A wire with two sharp bends

A hard-walled strip of width 1 has mitred corners. Its centre line comes from infinity, turns 105° left at A, runs 3.5, turns 60° right at B, and goes on for ever. Bound the eigenvalues λₙ of −∇² below the continuum's edge π².

Bounds are rounded outwards (lower ones down, upper ones up). Gaps and binding energies come from the printed numbers.

Let the two leads start 1/4 beyond the first and last inner corners. Cut each lead off. A hard wall at the cut raises the levels. A Robin wall with the coefficient κ = √(t − ε), where t is that lead's threshold, can only lower any level that lies below the energy ε. With ε at the edge, finite elements (Lehmann–Goerisch from below, Ritz from above) bracket the count:

lead kept, in widths | Robin levels ≥ | hard levels ≤ | count | time
0 | 8.174, 9.545, 11.50 | 9.472, 10.86 | 1 to 2 | 0.5 s
1/2 | 8.481, 9.636, 11.16 | 8.867, 10.30 | 1 to 2 | 0.7 s
3/2 | 8.621, 9.706, 10.54 | 8.666, 9.935 | 1 to 2 | 0.2 s

Putting ε at each level gives the lower bounds below, and trial tails that decay at the rate κ give the upper ones. Binding is the edge minus the upper bound.

n | κ | lower | upper | binding/edge | gap/binding
1 | 1.106 | 8.6413 | 8.6442 | 12.4% | 0.24%
2 | 0.3164 | 9.76918 | 9.76942 | 1.02% | 0.24%

So exactly two levels lie below the edge, and the hard walls miss one. By the same method, a lone bend has its lowest level in [9.7195, 9.7199] at 60° and [8.6429, 8.6454] at 105°. So by the upper bounds λ₁ binds 1.00 times as strongly as the sharpest bend alone. The table gives the trial probabilities (uncertified).

n | AB | both ends
1 | 50.1% | 49.9%
2 | 33.6% | 66.4%